Completing the square for He₄H₂⁹⁺ as a piece of the body-centred cubic lattice

Nuclei 1–6, of charges 2, 1, 2, 2, 1, 2, are fixed at (0,0,0), (0,2,2), (1,1,1), (1,1,3), (2,0,2) and (2,2,4), in units of 0.6/√3. An electron in ℝ³, at distances r₁, …, r₆ from them, has H = −½Δ − 2/r₁ − 1/r₂ − 2/r₃ − 2/r₄ − 1/r₅ − 2/r₆ in atomic units. We bound its ground energy E from below by an inequality that holds point by point.

Bounds are rounded outwards (lower ones down, upper ones up). Gaps, and the percentages of them closed, come from the printed numbers.

For any real vector field F, ‖∇ψ + Fψ‖² ≥ 0 shows that E is at least the infimum of W = V + ½div F − ½|F|², V being H's potential. With unit vectors uᵢ pointing away from the nuclei, div uᵢ = 2/rᵢ. So F = 2u₁ + u₂ + 2u₃ + 2u₄ + u₅ + 2u₆ cancels V exactly, but reaches |F| = 10 far away and proves only E ≥ −50.

The point group C₂h makes the sites within {1,6}, {2,5} and {3,4} equivalent. The distances are
site | to 1 | to 2 | to 3 | to 4 | to 5 | to 6
1 | 0 | 0.980 | 0.6 | 1.15 | 0.980 | 1.70
2 | 0.980 | 0 | 0.6 | 0.6 | 0.980 | 0.980
3 | 0.6 | 0.6 | 0 | 0.693 | 0.6 | 1.15

Keep those cusps but let F = Σ fᵢuᵢ weaken with tᵢ = rᵢ/(rᵢ + 0.8). Then V + ½div F = Σ [(fᵢ − Zᵢ)/rᵢ + ½uᵢ·∇fᵢ], Zᵢ being the charges. Tuning the coefficients, and then searching among round ones nearby, gives
f₁ = 2 − 1.5t₁ − 5.5t₁² − 2t₁(t₂+t₅) + t₁t₃ − 2.5t₁t₄ + 3t₁t₆,
f₂ = 1 − 4.5t₂ − 4t₂² + 1.5t₂(t₁+t₆) + 1.5t₂(t₃+t₄) + t₂t₅,
f₃ = 2 − 3.5t₃ − 2t₃² + 3t₃t₁ + 3.5t₃(t₂+t₅) + 4.5t₃t₄ − 0.5t₃t₆,
and the others by symmetry. Far away every t is 1, so Σ fᵢ = 2×(−7.5) + 2×(−0.5) + 2×10.5 = 5 and W = −12.5. At some nearer points, in floating point, with W from the two rounded columns before it:
point | all tᵢ | all fᵢ | V + ½div F | ½F² | W
centroid | 0.51 0.38 0.30 0.30 0.38 0.51 | −0.45 −0.21 2.36 2.36 −0.21 −0.45 | −13.073 | 0.000 | −13.073
midway 2–3 | 0.49 0.27 0.27 0.42 0.49 0.56 | −0.32 0.32 2.45 2.41 −0.73 −0.76 | −11.745 | 1.657 | −13.402
midway 1–3 | 0.27 0.49 0.27 0.53 0.49 0.64 | 0.89 −0.64 2.61 2.98 −0.64 −2.02 | −11.180 | 1.055 | −12.235
midway 1–2 | 0.38 0.38 0.30 0.49 0.51 0.62 | 0.31 −0.07 2.63 2.82 −0.80 −1.60 | −10.585 | 3.124 | −13.709
midway 1–4 | 0.42 0.42 0.27 0.42 0.42 0.59 | 0.13 −0.34 2.47 2.57 −0.34 −1.17 | −11.888 | 2.066 | −13.954
At a nucleus W stays finite, but can depend on the direction of approach: −12.58 ± 0.23 at 1, −12.64 ± 1.08 at 2 and −12.88 ± 0.88 at 3. The lowest value that a search finds is −13.972, at the distances 0.60, 0.52, 0.37, 0.57, 0.66, 1.1 from the nuclei. Points prove nothing between them, so interval arithmetic covers space, up to symmetry, with about 200000 boxes, and proves W ≥ −13.98 in all of them and beyond. Hence E ≥ −13.98.

W is concave in the coefficients, so tuning them is a convex problem. The proved floors below come from unrounded coefficients, tuned with a penalty on their size and a margin far away to spare boxes; the last column is the optimum without those, on sample points and uncertified. If ten million boxes give no proof, the penalty is raised, and the table counts only the last try. Gaps are measured from the top of −13.412 ≤ E ≤ −13.401, which 13 Sturmian shells give in 2.2 s.
terms in fᵢ | coefficients | E ≥ | gap/(−E) | boxes | time | optimum
tᵢ | 3 | −18.6 | 39% | 3000 | 0.4 s | −18.5
up to tᵢ² | 6 | −17.2 | 28% | 20000 | 0.6 s | −17.1
up to tᵢ⁴ | 12 | −15.2 | 13% | 50000 | 0.9 s | −14.9
up to tᵢ², tᵢtⱼ | 17 | −13.73 | 2.5% | 2000000 | 15 s | −13.71
up to tᵢ³, tᵢtⱼ | 20 | −13.63 | 1.7% | 4000000 | 28 s | −13.62
up to tᵢ⁴, tᵢtⱼ, tᵢ²tⱼ, tᵢtⱼ² | 45 | −13.55 | 1.1% | 3000000 | 25 s | −13.46

From the optimum −17.1, two more powers of tᵢ close 59% of the gap, and the products tᵢtⱼ instead close 92%. Leaving out one product and its symmetric partners lowers the optimum −13.71 to −13.78 for t₂t₃ (0.6 apart), but widens the fourth row's optimal gap by under a fifth for t₁t₂ (0.980 apart), t₁t₃ (0.6 apart), t₁t₄ (1.15 apart), t₁t₆ (1.70 apart), t₂t₅ (0.980 apart) or t₃t₄ (0.693 apart).